The equation of state of the attractive Hubbard model on a chain with triangles, pentagons and four sites per cell

Spin-½ electrons move on an infinite one-dimensional lattice with sites A, B, C and D in each cell. Each cell's bonds, with the far end's cell offset in brackets, are of four types:
  α: A–C, B–D
  β: A–D, B–C
  γ: C–D
  δ: A–C(1), B–D(1)
Coordination numbers are 3 for A and B, and 4 for C and D.

  H = −Σ_bonds t T_ij + Σ_sites U d_i,

with T_ij = Σ_σ (c†_iσ c_jσ + h.c.), n_i = n_i↑ + n_i↓ and d_i = n_i↑ n_i↓. Here t = 1 and U = −6. Let e(n) be the ground-state energy per site at n electrons per site. What do bounds on it prove about the chemical potential, the charge gap at n = 1 and phase separation?

Bounds are rounded outwards (lower ones down, upper ones up), and the lines' intercepts down; a tiny safety margin can shift even round values. Percentages come from the printed numbers.

Lower bounds come from Anderson's argument. In a symmetry-averaged state equivalent terms have equal means, so one cell of H − μ Σ n_i has the same mean as any cluster operator h with the same total coefficient for each type of term. That mean is at least the lowest level of h over all particle numbers. The equivalent sites are A ~ B and C ~ D. The coefficients are optimized on the sites A0 C0 D0 C1, and then on A0 B0 C0 D0 A1 B1 C1 D1, there with T_ij and S_i·S_j allowed on further pairs (S_i the spin at i), in 7 s a point. Sites are named by position, so B1 is site B of cell 1. Upper bounds are from matrix-product states of bond dimension up to 56. The gap between the two is given relative to the energy that the upper bound gains over uncorrelated sites, filled at random so as to minimize just the on-site terms.

At n = 1, with sites numbered from 1 as listed, the coefficients on four sites, at μ = −2.82, round to
  h = −2 T_12 − 2 T_13 − T_23 − 2 T_14 − 12 d_1 − 4.41 d_2 − 4.41 d_3 − 3.18 d_4 + 5.64 n_1 + 1.82 n_2 + 1.82 n_3 + 2 n_4.
With 0, 1, 2, … electrons the lowest levels are about 0.00, −0.78, −4.609, −3.50, −4.608, −3.04, −4.25, −1.29, −1.44. The proved minimum gives e ≥ [−4.6087 − 2.82 × 4]/4 ≥ −3.973. A separate certificate, not shown, has less rounded coefficients, and its own minimum over all particle numbers gives −3.972.

The table's other lower bounds, including all those on 8 sites, come from separate certificates that are not shown. Unless stated otherwise, what follows uses the better lower bound in each row. Each certificate holds at every density, as a line of slope μ below e(n).
n | lower bound, 4 sites | lower bound, 8 sites | upper bound | uncorrelated sites | gap | the better bound's line
1/8 | −0.593 | −0.557 | −0.542 | −0.375 | 9.0% | −0.001 − 4.453n
1/4 | −1.186 | −1.114 | −1.072 | −0.750 | 13% | −0.001 − 4.453n
1/2 | −2.364 | −2.096 | −2.066 | −1.500 | 5.3% | −0.179 − 3.834n
3/4 | −3.244 | −2.920 | −2.872 | −2.250 | 7.7% | −0.478 − 3.257n
1 | −3.972 | −3.707 | −3.649 | −3.000 | 8.9% | −0.8 − 2.907n
5/4 | −4.583 | −4.345 | −4.299 | −3.750 | 8.4% | −1.37 − 2.38n
3/2 | −5.089 | −4.925 | −4.894 | −4.500 | 7.9% | −1.525 − 2.267n
13/8 | −5.317 | −5.203 | −5.179 | −4.875 | 7.9% | −1.602 − 2.216n
7/4 | −5.545 | −5.479 | −5.458 | −5.250 | 10% | −1.825 − 2.088n
Exactly, e(0) = 0 and e(2) = −6.

Since e is convex, its slopes on either side of n lie between those of any chords to a lower and a higher density. The best chords give:
  n = 1/8: μ ≥ (−0.557 − 0)/0.125 ≥ −4.46 and μ ≤ (−1.072 + 0.557)/0.125 ≤ −4.12
  n = 1/4: μ ≥ (−1.114 − 0)/0.25 ≥ −4.46 and μ ≤ (−2.066 + 1.114)/0.25 ≤ −3.80
  n = 1/2: μ ≥ (−2.096 + 1.072)/0.25 ≥ −4.10 and μ ≤ (−3.649 + 2.096)/0.5 ≤ −3.10
  n = 3/4: μ ≥ (−2.920 + 2.066)/0.25 ≥ −3.42 and μ ≤ (−3.649 + 2.920)/0.25 ≤ −2.91
  n = 1: μ ≥ (−3.707 + 2.066)/0.5 ≥ −3.29 and μ ≤ (−4.894 + 3.707)/0.5 ≤ −2.37
  n = 5/4: μ ≥ (−4.345 + 3.649)/0.25 ≥ −2.79 and μ ≤ (−5.458 + 4.345)/0.5 ≤ −2.22
  n = 3/2: μ ≥ (−4.925 + 4.299)/0.25 ≥ −2.51 and μ ≤ (−6 + 4.925)/0.5 ≤ −2.15
  n = 13/8: μ ≥ (−5.203 + 4.299)/0.375 ≥ −2.42 and μ ≤ (−6 + 5.203)/0.375 ≤ −2.12
  n = 7/4: μ ≥ (−5.479 + 4.894)/0.25 ≥ −2.34 and μ ≤ (−6 + 5.479)/0.25 ≤ −2.08
The charge gap at n = 1, the jump of the slope, is at most −2.37 + 3.29 = 0.92. Chords cannot show that it is positive.

If two densities coexist, e is linear between them. That rules out these pairs, and any that enclose them:
  1/8 and 1/2: mixed with weights 2/3 and 1/3, they have energy at least −1.070, but e(1/4) ≤ −1.072;
  1/4 and 3/4: mixed with weights 1/2 and 1/2, they have energy at least −2.017, but e(1/2) ≤ −2.066;
  3/4 and 5/4: mixed with weights 1/2 and 1/2, they have energy at least −3.633, but e(1) ≤ −3.649;
  1 and 7/4: mixed with weights 1/3 and 2/3, they have energy at least −4.889, but e(3/2) ≤ −4.894;
  5/4 and 2: mixed with weights 1/3 and 2/3, they have energy at least −5.449, but e(7/4) ≤ −5.458.

At a given μ the density minimizes e − μn. A line a + sn and a trial value Φ of e − μn then require a + (s − μ)n ≤ Φ.
  At μ = −4 the state with n = 1/4 reaches −0.072, so n ≥ (−0.072 + 0.001)/(−4.453 + 4) ≥ 0.15 and n ≤ (−0.072 + 0.478)/(−3.257 + 4) ≤ 0.55.
  At μ = −3.5 the state with n = 1/2 reaches −0.316, so n ≥ (−0.316 + 0.179)/(−3.834 + 3.5) ≥ 0.41 and n ≤ (−0.316 + 0.478)/(−3.257 + 3.5) ≤ 0.67.
  At μ = −3 the state with n = 1 reaches −0.649, so n ≥ (−0.649 + 0.478)/(−3.257 + 3) ≥ 0.66 and n ≤ (−0.649 + 1.370)/(−2.38 + 3) ≤ 1.17.
  At μ = −2.6 the state with n = 1 reaches −1.049, so n ≥ (−1.049 + 0.478)/(−3.257 + 2.6) ≥ 0.86 and n ≤ (−1.049 + 1.525)/(−2.267 + 2.6) ≤ 1.43.